Ground-state bootstrap of a ring of double wells

On the whole of ℝ⁴, with ħ = 1, H = ½(p_x² + p_y² + p_z² + p_w²) + V and
  V = −(x² + y² + z² + w²) + 0.25(x⁴ + y⁴ + z⁴ + w⁴) + 0.25[(x − w)² + (x − y)² + (y − z)² + (z − w)²].
Bound the ground energy E₀ on both sides.

Bounds, including derived ones, are rounded outwards (lower ones down, upper ones up). Widths, growth factors and percentages come from the printed numbers.

Expanded, V = 0.25x⁴ + 0.25y⁴ + 0.25z⁴ + 0.25w⁴ − 0.5x² − 0.5xy − 0.5xw − 0.5y² − 0.5yz − 0.5z² − 0.5zw − 0.5w². The ground state is invariant under (x, y, z, w) → (−x, −y, −z, −w), (y, w) → (w, y), (x, z) → (z, x) and (x, y, z, w) → (y, x, w, z). The partial derivatives of V are
  V_x = x³ − x − 0.5y − 0.5w
  V_y = y³ − 0.5x − y − 0.5z
  V_z = z³ − 0.5y − z − 0.5w
  V_w = w³ − 0.5x − 0.5z − w
Stationarity, ⟨[H, O]⟩ = 0, gives
  O = xp_x: ⟨p_x²⟩ = ⟨x⁴⟩ − ⟨x²⟩ − 0.5⟨xy⟩ − 0.5⟨xw⟩
So E₀ = ⟨ε⟩, with ε = 0.75x⁴ + 0.75y⁴ + 0.75z⁴ + 0.75w⁴ − x² − xy − xw − y² − yz − z² − zw − w².

Every state has ⟨O†O⟩ ≥ 0, and the ground state also has ⟨O†[H, O]⟩ ≥ 0, as O cannot lower its energy. For O = ∂_x + W, with a polynomial W, these are ⟨P⟩ ≥ 0 and ⟨N⟩ ≥ 0, where
  P = xV_x + W² − W_x, N = ½V_xx − 2WV_x + 0.5|∇W|², and likewise in the other variables.

From below:
  O = ∂_x + 0.9x − 0.3y − 0.1z − 0.3w: P₁ = x⁴ − 0.19x² − 1.04xy − 0.18xz − 1.04xw + 0.09y² + 0.06yz + 0.18yw + 0.01z² + 0.06zw + 0.09w² − 0.9
  O = ∂_y − 0.3x + 0.9y − 0.3z − 0.1w: P₂ = y⁴ + 0.09x² − 1.04xy + 0.18xz + 0.06xw − 0.19y² − 1.04yz − 0.18yw + 0.09z² + 0.06zw + 0.01w² − 0.9
  O = ∂_z − 0.1x − 0.3y + 0.9z − 0.3w: P₃ = z⁴ + 0.01x² + 0.06xy − 0.18xz + 0.06xw + 0.09y² − 1.04yz + 0.18yw − 0.19z² − 1.04zw + 0.09w² − 0.9
  O = ∂_w − 0.3x − 0.1y − 0.3z + 0.9w: P₄ = w⁴ + 0.09x² + 0.06xy + 0.18xz − 1.04xw + 0.01y² + 0.06yz − 0.18yw + 0.09z² − 1.04zw − 0.19w² − 0.9
  ε − 0.5P₁ − 0.5P₂ − 0.5P₃ − 0.5P₄ = 0.25x⁴ + 0.25y⁴ + 0.25z⁴ + 0.25w⁴ − x² − 0.02xy − 0.02xw − y² − 0.02yz − z² − 0.02zw − w² + 1.8
This equals −2.4 + Σ vᵀGv, where the positive pivots of G's Gaussian elimination show that it is a sum of squares:
  v = (w², z², y², x², 1), G = [0.25, 0, 0, 0, −0.5105; 0, 0.25, 0, 0, −0.5105; 0, 0, 0.25, 0, −0.5105; 0, 0, 0, 0.25, −0.5105; −0.5105, −0.5105, −0.5105, −0.5105, 4.2], pivots ≈ 0.25, 0.25, 0.25, 0.25, 0.030
  v = (w, z, y, x), G = [0.021, −0.01, 0, −0.01; −0.01, 0.021, −0.01, 0; 0, −0.01, 0.021, −0.01; −0.01, 0, −0.01, 0.021], pivots ≈ 0.021, 0.016, 0.015, 0.0036
Hence E₀ ≥ −2.4.

From above:
  O = ∂_x + 1.6x − 0.1y − 0.1w: N₅ = −3.2x⁴ + 0.2x³y + 0.2x³w + 4.7x² + 1.4xy + 1.4xw − 0.1y² − 0.2yw − 0.1w² + 0.79
  O = ∂_y − 0.1x + 1.6y − 0.1z: N₆ = 0.2xy³ − 3.2y⁴ + 0.2y³z − 0.1x² + 1.4xy − 0.2xz + 4.7y² + 1.4yz − 0.1z² + 0.79
  O = ∂_z − 0.1y + 1.6z − 0.1w: N₇ = 0.2yz³ − 3.2z⁴ + 0.2z³w − 0.1y² + 1.4yz − 0.2yw + 4.7z² + 1.4zw − 0.1w² + 0.79
  O = ∂_w − 0.1x − 0.1z + 1.6w: N₈ = 0.2xw³ + 0.2zw³ − 3.2w⁴ − 0.1x² − 0.2xz + 1.4xw − 0.1z² + 1.4zw + 4.7w² + 0.79
  −ε − 0.3N₅ − 0.3N₆ − 0.3N₇ − 0.3N₈ = 0.21x⁴ − 0.06x³y − 0.06x³w − 0.06xy³ − 0.06xw³ + 0.21y⁴ − 0.06y³z − 0.06yz³ + 0.21z⁴ − 0.06z³w − 0.06zw³ + 0.21w⁴ − 0.35x² + 0.16xy + 0.12xz + 0.16xw − 0.35y² + 0.16yz + 0.12yw − 0.35z² + 0.16zw − 0.35w² − 0.948
This is −1.8 plus a sum of squares, whose exact Gram matrix has size 11.
Hence E₀ ≤ 1.8.

Give weight 1 to x, y, z and w and weight 2 to each momentum. Both conditions, for all O up to a total weight, and stationarity, for products of two such O, form a semidefinite program in the moments. Its least and greatest ⟨H⟩ bound E₀, and its duals are checked exactly. The width between the bounds is relative to the zero-point energy, E₀ − min V ≈ 3.94.

constraints | free moments | lower | upper | width | seconds
⟨V⟩ with position moments only | 11 | −4.0001 | none | — | 0.05
weight 2, without ⟨O†[H, O]⟩ ≥ 0 | 11 | −2.28 | none | — | 0.06
weight 2 (19 operators) | 11 | −2.28 | 1.45 | 0.95 | 0.1
weight 3 (55 operators) | 32 | −0.17 | 0.68 | 0.22 | 0.4
weight 4 (140 operators) | 77 | −0.071 | 0.13 | 0.051 | 2
weight 5 (316 operators) | 174 | −0.05977 | −0.035 | 0.0063 | 19

Trial states give E₀ ≤ 0.001 (Hartree product) and E₀ ≤ −0.05935 (26 oscillator states a variable). The bootstrap's upper bound passes the first at weight 5.

With constraints left out at weight 4, each bound's distance from the opposite end of the best interval, [−0.05977, −0.05935], grows by the factor in brackets:

restriction | lower | upper
momenta appear in no product | −0.34 (×24) | 1.21 (×6.7)
no product of two momenta | −0.089 (×2.5) | 0.19 (×1.3)
no O above weight 2 mixes variables | −0.114 (×4.7) | 0.37 (×2.3)
no O above weight 2 mixes three variables | −0.073 (×1.2) | 0.16 (×1.2)
⟨O†[H, O]⟩ ≥ 0 only to weight 3, stationarity kept | −0.17 (×9.5) | 0.68 (×3.9)

The same constraints bound other means. The further columns are uncertified.

mean of | certified at weight 4 | a loose optimum at weight 2, without ⟨O†[H, O]⟩ ≥ 0 | Hartree product state
x² | [1.09, 1.43] | 2.006 | 1.43
xy | [0.68, 1.14] | 1.58 | 1.12
yw | [0.61, 1.11] | 1.51 | 1.12
x⁴ | [2.40, 3.41] | 4.022 | 3.40
p_x² | [0.62, 0.85] | 0.44 | 0.85

The loose optimum has ⟨x⁴⟩/⟨x²⟩² = 1.00, as if |x| took a single value, while the true ratio is in [1.1, 2.9]. The covariance of x and y is in [0.68, 1.14], so they are correlated. A Gaussian with variances 0.27, 0.27, 0.27 and 0.27, centred at (1.1, 1.1, 1.1, 1.1), gives E₀ ≤ 0.115, above the best upper bound by 4.4% of the zero-point energy.